Ising model on the triangular bilayer, with J₁, J₁′, J₂ and J₄′

The infinite triangular bilayer consists of the integer points (x, y, z) with z = 0 or 1, with metric R² = x² + xy + y² + z². Each site has a spin σ = ±1, and H = Σ J σᵢσⱼ, counting each pair once, with couplings labelled by symmetry class.

class | R² | example | pairs per site
1 | 1 | (0,0,0) to (1,0,0), Δz = 0 | 3
1′ | 1 | (0,0,0) to (0,0,1), Δz = ±1 | 1/2
2 | 2 | (0,0,0) to (1,0,1) | 3
4′ | 4 | (0,0,0) to (1,1,1), Δz = ±1 | 3

Bound the ground-state energy per site, E₀, for (J₁, J₁′, J₂, J₄′) = (3, 1, 1, −1), (4, 3, −1, −2), (6, −4, −4, 1), (4, 3, 2, −1) and (4, 3, −1, 1).

With spatial averages C = ⟨σᵢσⱼ⟩, the energy per site is E = 3J₁C₁ + (1/2)J₁′C₁′ + 3J₂C₂ + 3J₄′C₄′. An inequality that holds in every state of a small cluster can be averaged over all the cluster's symmetry images. That makes it a linear constraint on these moments in any configuration, periodic or not. Below, a, b, c, … are the values on a cluster's sites, in order, and brackets give the classes of their pairs. Each step adds a constraint that the last optimum violates, and minimizes E again. The steps were picked from a wider search, with the final certificate known.

For (3, 1, 1, −1), E = 9C₁ + (1/2)C₁′ + 3C₂ − 3C₄′. Term by term, E ≥ −31/2 at the moments (C₁, C₁′, C₂, C₄′) = (−1, −1, −1, 1).
On the equilateral triangle a (0,0,0), b (1,0,0), c (0,1,0) [all pairs in class 1], ⟨(a+b+c)²⟩ = 3 + 6C₁ ≥ 1, as the sum is odd, so L₁ = 1 + 3C₁ ≥ 0. It was −2 at the last optimum; now linear programming gives E ≥ −19/2 at (−1/3, −1, −1, 1).
On the triangle a (0,0,0), b (0,1,0), c (1,0,1) [ab in class 1; ac, bc in 2], (a+b+c)² ≥ 1 gives L₂ = 1 + C₁ + 2C₂ ≥ 0. It was −4/3; now E ≥ −15/2 at (−1/3, −1, −1/3, 1).
On (0,0,0), (1,0,0), (0,0,1) [ab in 1; ac in 1′; bc in 2], (a+b+c)² ≥ 1 gives L₃ = 1 + C₁ + C₁′ + C₂ ≥ 0. It was −2/3; now E ≥ −43/6 at (−1/3, −1/3, −1/3, 1).
On the tetrahedron a (0,0,1), b (0,0,0), c (2,−1,1), d (1,1,0) [ab in 1′; bc, cd, da in 4′], one of a ≠ b, b = c, c = d, d = a must fail. Their failure rates obey (1 + C₁′)/2 + 3(1 − C₄′)/2 ≥ 1, or L₄ = 2 + C₁′ − 3C₄′ ≥ 0. It was −4/3; now E ≥ −13/2 at (−1/3, 1, −1/3, 1).
The certificate is E + 13/2 = (5/2)L₁ + (3/2)L₂ + (1/2)L₄ + (3/2)(1 − C₄′), in which no term is negative. From above, a search of periodic cells suggests σ = −1 only where x − y ≡ 0 mod 3 (6-site cell). Per cell 12 of 18, 0 of 3, 12 of 18 and 0 of 18 pairs are antiparallel, which matches the optimum, so E₀ = −13/2.
Relative to the ordering energy (a uniformly random configuration’s energy minus this one’s), 13/2, the gap went 138%, 46%, 15%, 10%, 0, and dropping one constraint reopens it to 77% (L₁), 31% (L₂) or 10% (L₄). For general couplings the multipliers are (2J₁ − J₂)/2 on L₁, 3J₂/2 on L₂, J₁′/2 on L₄ and (−3J₁′ − 6J₄′)/2 on (1 − C₄′). Varying J₁′ alone, the proof holds for 0 ≤ J₁′ ≤ 2. Above 2 the structure is beaten by σ = −1 only where x − y + 3z ≡ 0, 1, 4 mod 6 (12-site cell), with moments (−1/3, 1/3, −1/3, 7/9).

For (4, 3, −1, −2), E = 12C₁ + (3/2)C₁′ − 3C₂ − 6C₄′. With L₁ to L₄, E ≥ −23/2 at (−1/3, 1, 1, 1).
On (0,0,0), (1,0,0), (1,1,1) [ab in 1; bc in 2; ac in 4′], (a+b−c)² ≥ 1 gives L₅ = 1 + C₁ − C₂ − C₄′ ≥ 0. It was −4/3; now E ≥ −17/2 at (−1/3, −1, 1/3, 1/3).
The certificate is E + 17/2 = 3L₁ + L₄ + 3L₅ + (1/2)(1 + C₁′). Take σ = −1 only where y + z ≡ 0 mod 2 (4-site cell). Per cell 8 of 12, 2 of 2, 4 of 12 and 4 of 12 pairs are antiparallel, which matches the optimum, so E₀ = −17/2.
Relative to the ordering energy, 17/2, the gap went 35%, 0, and dropping one constraint reopens it to 41% (L₁), 12% (L₄) or 35% (L₅). The simpler choice of σ = +1 everywhere has moments (1, 1, 1, 1), so the certificate's nonzero terms are L₁ = 4 and 1 + C₁′ = 2, and it lies 3·4 + (1/2)·2 = 13 above the lower bound.

For (6, −4, −4, 1), E = 18C₁ − 2C₁′ − 12C₂ + 3C₄′. With L₁ to L₅, E ≥ −23 at (−1/3, 1, 1, −1).
On the sites of L₂, (a+b−c)² ≥ 1 gives L₆ = 1 + C₁ − 2C₂ ≥ 0. It was −4/3; now E ≥ −15 at (−1/3, 1, 1/3, −1).
On the sites of L₃, (a+b−c)² ≥ 1 gives L₇ = 1 + C₁ − C₁′ − C₂ ≥ 0. It was −2/3; now E ≥ −41/3 at (−1/3, 1/3, 1/3, −1).
On the sites of L₄, one of a = b, b ≠ c, c ≠ d, d ≠ a must fail. Their failure rates obey (1 − C₁′)/2 + 3(1 + C₄′)/2 ≥ 1, or L₈ = 2 − C₁′ + 3C₄′ ≥ 0. It was −4/3; now E ≥ −37/3 at (−1/3, 1/3, 1/3, −5/9).
On a (0,0,0), b (1,0,0), c (0,1,0), d (0,0,1), e (1,0,1) [ab, ac, bc, de in 1; ad, be in 1′; ae, bd, cd, ce in 2], ⟨(a+b+c−d−e)²⟩ = 5 + 8C₁ − 4C₁′ − 8C₂ ≥ 1, so L₉ = 1 + 2C₁ − C₁′ − 2C₂ ≥ 0. It was −2/3; now E ≥ −35/3 at (−1/3, −1/3, 1/3, −7/9).
The certificate is E + 35/3 = (11/3)L₁ + 5L₆ + L₈ + L₉. Take σ = −1 only at (0,0,0), (2,0,0), (0,1,0), (0,0,1), (1,0,1), (0,2,1), with periods (1,1,0), (3,−3,0) (12-site cell). Per cell 24 of 36, 4 of 6, 12 of 36 and 32 of 36 pairs are antiparallel, which matches the optimum, so E₀ = −35/3.
Relative to the ordering energy, 35/3, the gap went 97%, 29%, 17%, 5.7%, 0, and dropping one constraint reopens it to 25% (L₁), 29% (L₆), 5.7% (L₈) or 5.7% (L₉). As C₁′ = −1/3 + (1/3)L₁ + L₆ − L₉, any configuration within ε of E₀ has −1/3 − ε ≤ C₁′ ≤ −1/3 + (1/5)ε.

For (4, 3, 2, −1), E = 12C₁ + (3/2)C₁′ + 6C₂ − 3C₄′. With L₁ to L₉, E ≥ −49/6 at (−1/3, −1/3, −1/3, 5/9).
On the sites of L₉, ⟨(a+b+c+d+e)²⟩ = 5 + 8C₁ + 4C₁′ + 8C₂ ≥ 1, so L₁₀ = 1 + 2C₁ + C₁′ + 2C₂ ≥ 0. It was −2/3; now E ≥ −47/6 at (−1/3, 1/3, −1/3, 7/9).
The certificate is E + 47/6 = (17/6)L₁ + (5/2)L₂ + L₄ + (1/2)L₁₀. Take σ = −1 only where x − y + 3z ≡ 0, 1, 4 mod 6 (12-site cell). Per cell 24 of 36, 2 of 6, 24 of 36 and 4 of 36 pairs are antiparallel, which matches the optimum, so E₀ = −47/6.
Relative to the ordering energy, 47/6, the gap went 4.3%, 0, and dropping one constraint reopens it to 15% (L₁), 21% (L₂), 8.5% (L₄) or 4.3% (L₁₀). For general couplings the multipliers are (6J₁ − J₁′ − 3J₂ − 2J₄′)/6 on L₁, (3J₂ − J₁′ − 2J₄′)/2 on L₂, −J₄′ on L₄ and (J₁′ + 2J₄′)/2 on L₁₀. Varying J₂ alone, the proof holds for 1/3 ≤ J₂ ≤ 23/3. Below 1/3 the structure is beaten by σ = −1 only where y + z ≡ 0 mod 2 (4-site cell), with moments (−1/3, −1, 1/3, 1/3).

For (4, 3, −1, 1), E = 12C₁ + (3/2)C₁′ − 3C₂ + 3C₄′. With L₁ to L₁₀, E ≥ −19/2 at (−1/3, −1, 1/3, −1).
The certificate is E + 19/2 = (7/2)L₁ + (3/2)L₆ + (3/2)(1 + C₁′) + 3(1 + C₄′). Take σ = −1 only at (0,0,0), (1,0,1), (0,1,1), with periods (1,1,0), (−1,2,0) (6-site cell). Per cell 12 of 18, 3 of 3, 6 of 18 and 18 of 18 pairs are antiparallel, which matches the optimum, so E₀ = −19/2.
Relative to the ordering energy, 19/2, dropping one constraint reopens the gap to 5.3% (L₁) or 11% (L₆). As C₂ = 1/3 + (1/6)L₁ − (1/2)L₆, any configuration within ε of E₀ has 1/3 − (1/3)ε ≤ C₂ ≤ 1/3 + (1/21)ε.

The searches whose results were kept took 0.02 s, with candidate clusters and inequalities already listed.